Replacing an exponential by a rational function for an exponential well in three dimensions

(a) A particle in three dimensions has H = −∇² + V with V = 2/r − 80e^(−r) (ħ²/2m = 1). E₀ is its lowest energy. Enclose E₀ using only rational arithmetic for the lower bound.
(b) E₀ is its lowest energy with angular momentum ℓ = 1. The rest is as in (a).
(c) E₀ is its lowest energy with angular momentum ℓ = 3. The rest is as in (a).

Bounds are rounded outwards (lower ones down, upper ones up). Gaps and percentages come from the rounded numbers as printed.

(a) The ground state has no node, so work among radial states. Here ∇²ψ = ψ″ + 2ψ′/r, with weight r².

For real W(r), integrating ‖ψ′ + Wψ‖² by parts gives H = A†A + U, with A = d/dr + W and U = V + div W − W², where div W = W′ + 2W/r (it is enough to treat ψ that vanish near r = 0). As A†A ≥ 0, E₀ ≥ inf U, and a number lies under U if the difference can be written with no negative term. Cutting the series of e^r makes the well deeper, so V may be replaced by a rational function under it.

With V ≥ 2/r − 80/(1 + r) and W = (6r + 1)/(r + 1),
  div W − W² = −2(18r³ − 9r − 1)/(r(r + 1)²)
  r(r + 1)²(U + 44) = 8r³ + 10r² − 14r + 4 = (r − 1/2)²(8r + 16) + 2r² ≥ 0
so E₀ ≥ −44.

With V ≥ 2/r − 80/(1 + r + r²/2) and W = (43r − 3)/(2(r² + 2r + 2)),
  div W − W² = −(1763r³ − 602r² − 495r + 24)/(4r(r² + 2r + 2)²)
  r(r² + 2r + 2)²(U + 305/8) = 305r⁵/8 + 309r⁴/2 − 1151r³/4 + 303r²/2 − 111r/4 + 2 = (r − 3/5)²[(r − 1/5)²(305r/8 + 175/2) + 128(r − 1/8)² + 43r/10 + 1/18] + 4r²/9 + 2819r/3000 ≥ 0
so E₀ ≥ −305/8 > −38.13.

Upper bound. With the true V, ψ = e^(−ar) has ⟨H⟩ = a² + 2a − 80(2a/(2a + 1))³, least near a = 2.86. For a = 3, E₀ ≤ 9 + 6 − 80(6/7)³ = −12135/343 < −35.37.

So −38.13 ≤ E₀ ≤ −35.37, a gap of 33% of the kinetic energy (8.32). Numerically (uncertified) E₀ ≈ −36.985. On the same scale the lower bounds −44.00 and −38.13 miss it by 84% and 14%, and the upper by 19%.

(b) Writing ψ = rYf(r), with Y a spherical harmonic, makes f a radial function in 5 dimensions, with ∇²f = f″ + 4f′/r and weight r⁴.

For real W(r), integrating ‖f′ + Wf‖² by parts gives H = A†A + U, with A = d/dr + W and U = V + div W − W², where div W = W′ + 4W/r (it is enough to treat f that vanish near r = 0).

With V ≥ 2/r − 80/(1 + r) and W = (5r + 1)/(r + 1),
  div W − W² = −(25r³ − 10r² − 27r − 4)/(r(r + 1)²)
  r(r + 1)²(U + 139/4) = 39r³/4 + 3r²/2 − 57r/4 + 6 = (r − 3/5)²(39r/4 + 18/5) + (48/5)(r − 7/10)² ≥ 0
so E₀ ≥ −139/4 = −34.75.

With V ≥ 2/r − 80/(1 + r + r²/2) and W = 2(28r − 1)/(3(r² + 2r + 2)),
  div W − W² = −4(658r³ − 389r² − 410r + 12)/(9r(r² + 2r + 2)²)
  r(r² + 2r + 2)²(U + 113/4) = 113r⁵/4 + 115r⁴ − 1966r³/9 + 854r²/9 − 79r/9 + 8/3 = (6241/864)(r − 48/79)² + r²(r − 2/3)²(113r/4 + 5914/207) + (25688/207)r²(r − 485/624)² ≥ 0
so E₀ ≥ −113/4 = −28.25.

Upper bound. With the true V, f = e^(−ar) has ⟨H⟩ = a² + a − 80(2a/(2a + 1))⁵, least near a = 3.36. For a = 7/2, E₀ ≤ 49/4 + 7/2 − 80(7/8)⁵ = −51779/2048 < −25.28.

So −28.25 ≤ E₀ ≤ −25.28, a gap of 26% of the kinetic energy (11.5). Numerically (uncertified) E₀ ≈ −26.122. On the same scale the lower bounds −34.75 and −28.25 miss it by 75% and 19%, and the upper by 7.3%.

(c) Writing ψ = r³Yf(r), with Y a spherical harmonic, makes f a radial function in 9 dimensions, with ∇²f = f″ + 8f′/r and weight r⁸.

For real W(r), integrating ‖f′ + Wf‖² by parts gives H = A†A + U, with A = d/dr + W and U = V + div W − W², where div W = W′ + 8W/r (it is enough to treat f that vanish near r = 0).

With V ≥ 2/r − 80/(1 + r) and W = 3,
  div W − W² = −3(3r − 8)/r
  r(r + 1)(U + 24) = 15r² − 39r + 26 = 15(r − 13/10)² + 13/20 ≥ 0
so E₀ ≥ −24.

With V ≥ 2/r − 80/(1 + r + r²/2) and W = 3,
  div W − W² = −3(3r − 8)/r
  r(r² + 2r + 2)(U + 137/9) = 56r³/9 + 346r²/9 − 860r/9 + 52 = (r − 1)²(56r/9 + 458/9) + 10/9 ≥ 0
so E₀ ≥ −137/9 > −15.23.

With V ≥ 2/r − 80/(1 + r + r²/2 + r³/6) and W = 7/2,
  div W − W² = −7(7r − 16)/(4r)
  r(r³ + 3r² + 6r + 6)(U + 62/5) = 3r⁴/20 + 609r³/20 + 909r²/10 − 2991r/10 + 180 = (r − 1)²(3r²/20 + 123r/4 + 97/4) + 128(r − 11/10)² + r/4 + 87/100 ≥ 0
so E₀ ≥ −62/5 = −12.4.

Upper bound. With the true V, f = e^(−ar) has ⟨H⟩ = a² + a/2 − 80(2a/(2a + 1))⁹, least near a = 3.56. For a = 7/2, E₀ ≤ 49/4 + 7/4 − 80(7/8)⁹ < −10.05.

So −12.40 ≤ E₀ ≤ −10.05, a gap of 18% of the kinetic energy (13.0). Numerically (uncertified) E₀ ≈ −10.273. On the same scale the lower bounds −24.00, −15.23 and −12.40 miss it by 106%, 38% and 16%, and the upper by 1.7%.